Ising model on the square-hexagon-dodecagon lattice, with J₁, J₁′, J₂, J₃ and J₅

The infinite square-hexagon-dodecagon lattice has sites (1,−4), (3,−4), (4,−3), (4,−1), (−4,1), (3,1), (4,2), (−4,3), (1,3), (−3,4), (−1,4), (2,4), repeated with periods (5,5) and (−5,10), with metric R² = x² + xy + y². Each site has a spin σ = ±1, and H = Σ J σᵢσⱼ, counting each pair once, with couplings labelled by symmetry class.

class | R² | example | pairs per site
1 | 3 | (3,1) to (4,2) | 1/2
1′ | 3 | (4,−1) to (3,1) | 1/2
2 | 4 | (3,1) to (1,3) | 1/2
3 | 7 | (4,2) to (1,3) | 1/2
5 | 12 | (7,−1) to (3,1) | 1/2

Bound the ground-state energy per site, E₀, for (J₁, J₁′, J₂, J₃, J₅) = (4, 2, 2, 1, −4), (3, −3, 1, 2, 1), (−20, 16, −9, 12, 2) and (4, 4, −3, 3, −4).

With spatial averages C = ⟨σᵢσⱼ⟩, the energy per site is E = (1/2)J₁C₁ + (1/2)J₁′C₁′ + (1/2)J₂C₂ + (1/2)J₃C₃ + (1/2)J₅C₅. An inequality that holds in every state of a small cluster can be averaged over all the cluster's symmetry images. That makes it a linear constraint on these moments in any configuration, periodic or not. Below, a, b, c, … are the values on a cluster's sites, in order, and brackets give the classes of their pairs. Each step adds a constraint that the last optimum violates, and minimizes E again. The steps were picked from a wider search, with the final certificate known.

For (4, 2, 2, 1, −4), E = 2C₁ + C₁′ + C₂ + (1/2)C₃ − 2C₅. Term by term, E ≥ −13/2 at the moments (C₁, C₁′, C₂, C₃, C₅) = (−1, −1, −1, −1, 1).
On the right triangle a (3,1), b (4,2), c (1,3) [ab in class 1; ac in 2; bc in 3], ⟨(a+b+c)²⟩ = 3 + 2C₁ + 2C₂ + 2C₃ ≥ 1, as the sum is odd, so L₁ = 1 + C₁ + C₂ + C₃ ≥ 0. It was −2 at the last optimum; now linear programming gives E ≥ −11/2 at (−1, −1, −1, 1, 1).
On the 4-site cluster a (4,2), b (6,−2), c (4,−1), d (3,1) [bc, da in 1; cd in 1′; ab in 5], one of a = b, b ≠ c, c ≠ d, d ≠ a must fail. Their failure rates obey (1 − C₅)/2 + 2(1 + C₁)/2 + (1 + C₁′)/2 ≥ 1, or L₂ = 2 + 2C₁ + C₁′ − C₅ ≥ 0. It was −2; now E ≥ −4 at (0, −1, −1, 0, 1).
On a (6,1), b (4,−1), c (3,1), d (4,2) [cd in 1; bc, da in 1′; ab in 5], one of a = b, b ≠ c, c ≠ d, d ≠ a must fail. Their failure rates obey (1 − C₅)/2 + 2(1 + C₁′)/2 + (1 + C₁)/2 ≥ 1, or L₃ = 2 + C₁ + 2C₁′ − C₅ ≥ 0. It was −1; now E ≥ −23/6 at (−1/3, −1/3, −1, 1/3, 1).
The certificate is E + 23/6 = (1/2)L₁ + (2/3)L₂ + (1/6)L₃ + (1/2)(1 + C₂) + (7/6)(1 − C₅), in which no term is negative. From above, a search of periodic cells suggests σ = −1 only where x − y ≡ 1, 2 mod 6 (24-site cell). Per cell 8 of 12, 8 of 12, 12 of 12, 4 of 12 and 0 of 12 pairs are antiparallel, which matches the optimum, so E₀ = −23/6.
Relative to the ordering energy (a uniformly random configuration’s energy minus this one’s), 23/6, the gap went 70%, 43%, 4.3%, 0, and dropping one constraint reopens it to 17% (L₁), 17% (L₂) or 4.3% (L₃). The simpler choice of σ = −1 only where x − y ≡ 5, 7, 13 mod 15 (12-site cell) has moments (−1/3, −1/3, 1/3, −1, 1), so the certificate's nonzero term is 1 + C₂ = 4/3, and it lies (1/2)·(4/3) = 2/3 above the lower bound.

For (3, −3, 1, 2, 1), E = (3/2)C₁ − (3/2)C₁′ + (1/2)C₂ + C₃ + (1/2)C₅. With L₁ to L₃, E ≥ −4 at (−1, 1, 1, −1, −1).
On the rectangle a (3,1), b (4,−1), c (6,1), d (7,−1) [cd in 1; ab in 1′; bc, da in 5], one of a = b, b ≠ c, c ≠ d, d ≠ a must fail. Their failure rates obey (1 − C₁′)/2 + 2(1 + C₅)/2 + (1 + C₁)/2 ≥ 1, or L₄ = 2 + C₁ − C₁′ + 2C₅ ≥ 0. It was −2; now E ≥ −7/2 at (−1, 1, 1, −1, 0).
On a (3,1), b (4,−1), c (6,1), d (4,2) [da in 1; ab, cd in 1′; bc in 5], one of a = b, b = c, c = d, d ≠ a must fail. Their failure rates obey 2(1 − C₁′)/2 + (1 − C₅)/2 + (1 + C₁)/2 ≥ 1, or L₅ = 2 + C₁ − 2C₁′ − C₅ ≥ 0. It was −1; now E ≥ −3 at (−1, 3/5, 1, −1, −1/5).
The certificate is E + 3 = (1/2)L₁ + (1/2)L₄ + (1/2)L₅ + (1/2)(1 + C₃). Take σ = −1 only where x + 2y ≡ 8, 10, 13 mod 15 (12-site cell). Per cell 4 of 6, 0 of 6, 2 of 6, 6 of 6 and 4 of 6 pairs are antiparallel, and the moments are (−1/3, 1, 1/3, −1, −1/3), so E₀ = −3.
Relative to the ordering energy, 3, the gap went 33%, 17%, 0, and dropping one constraint reopens it to 33% (L₁), 33% (L₄) or 17% (L₅).

For (−20, 16, −9, 12, 2), E = −10C₁ + 8C₁′ − (9/2)C₂ + 6C₃ + C₅. With L₁ to L₅, E ≥ −59/2 at (1, −1, 1, −1, −1).
On the sites of L₁, (b+c−a)² ≥ 1 gives L₆ = 1 − C₁ − C₂ + C₃ ≥ 0. It was −2; now E ≥ −41/2 at (1, −1, −1, −1, −1).
On a (3,1), b (4,2), c (6,1), d (4,−1) [ab in 1; bc, da in 1′; cd in 5], one of a = b, b ≠ c, c ≠ d, d ≠ a must fail. Their failure rates obey (1 − C₁)/2 + 2(1 + C₁′)/2 + (1 + C₅)/2 ≥ 1, or L₇ = 2 − C₁ + 2C₁′ + C₅ ≥ 0. It was −2; now E ≥ −37/2 at (1, −1, −1, −1, 1).
On a (3,1), b (4,2), c (6,−2), d (4,−1) [ab, cd in 1; da in 1′; bc in 5], one of a = b, b = c, c = d, d ≠ a must fail. Their failure rates obey 2(1 − C₁)/2 + (1 − C₅)/2 + (1 + C₁′)/2 ≥ 1, or L₈ = 2 − 2C₁ + C₁′ − C₅ ≥ 0. It was −2; now E ≥ −31/2 at (1/3, −1, −1/3, −1, 1/3).
The certificate is E + 31/2 = (9/2)L₆ + (5/2)L₇ + (3/2)L₈ + (3/2)(1 + C₁′) + (3/2)(1 + C₃). Take σ = −1 only at (4,−3), (3,1), (4,2), (−3,4), (−1,4), (1,6), with periods (5,5), (−5,10) (12-site cell). Per cell 2 of 6, 6 of 6, 4 of 6, 6 of 6 and 2 of 6 pairs are antiparallel, which matches the optimum, so E₀ = −31/2.
Relative to the ordering energy, 31/2, the gap went 90%, 32%, 19%, 0, and dropping one constraint reopens it to 52% (L₆), 32% (L₇) or 19% (L₈). For general couplings the multipliers are −J₂/2 on L₆, (J₂ + 2J₅ − J₁)/6 on L₇, (J₂ − J₁ − J₅)/6 on L₈, (J₁ + J₁′ − J₂ − J₅)/2 on (1 + C₁′) and (J₂ + J₃)/2 on (1 + C₃). Varying J₁′ alone, the proof holds for J₁′ ≥ 13. Below 13 the structure is beaten by σ = −1 only where x + 2y ≡ 5, 8, 13 mod 15 (12-site cell), with moments (1, −1/3, −1, −1, −1/3).

For (4, 4, −3, 3, −4), E = 2C₁ + 2C₁′ − (3/2)C₂ + (3/2)C₃ − 2C₅. With L₁ to L₈, E ≥ −16/3 at (−1/3, −1/3, 1, −1/3, 1).
The certificate is E + 16/3 = (5/3)L₂ + (1/6)L₃ + (3/2)L₆ + (1/6)(1 − C₅). Take σ = −1 only where x − y ≡ 5, 7, 13 mod 15 (12-site cell). Per cell 4 of 6, 4 of 6, 2 of 6, 6 of 6 and 0 of 6 pairs are antiparallel, and the moments are (−1/3, −1/3, 1/3, −1, 1), so E₀ = −16/3.
Relative to the ordering energy, 16/3, dropping one constraint reopens the gap to 31% (L₂), 3.1% (L₃) or 19% (L₆).

The searches whose results were kept took under 0.01 s, with candidate clusters and inequalities already listed.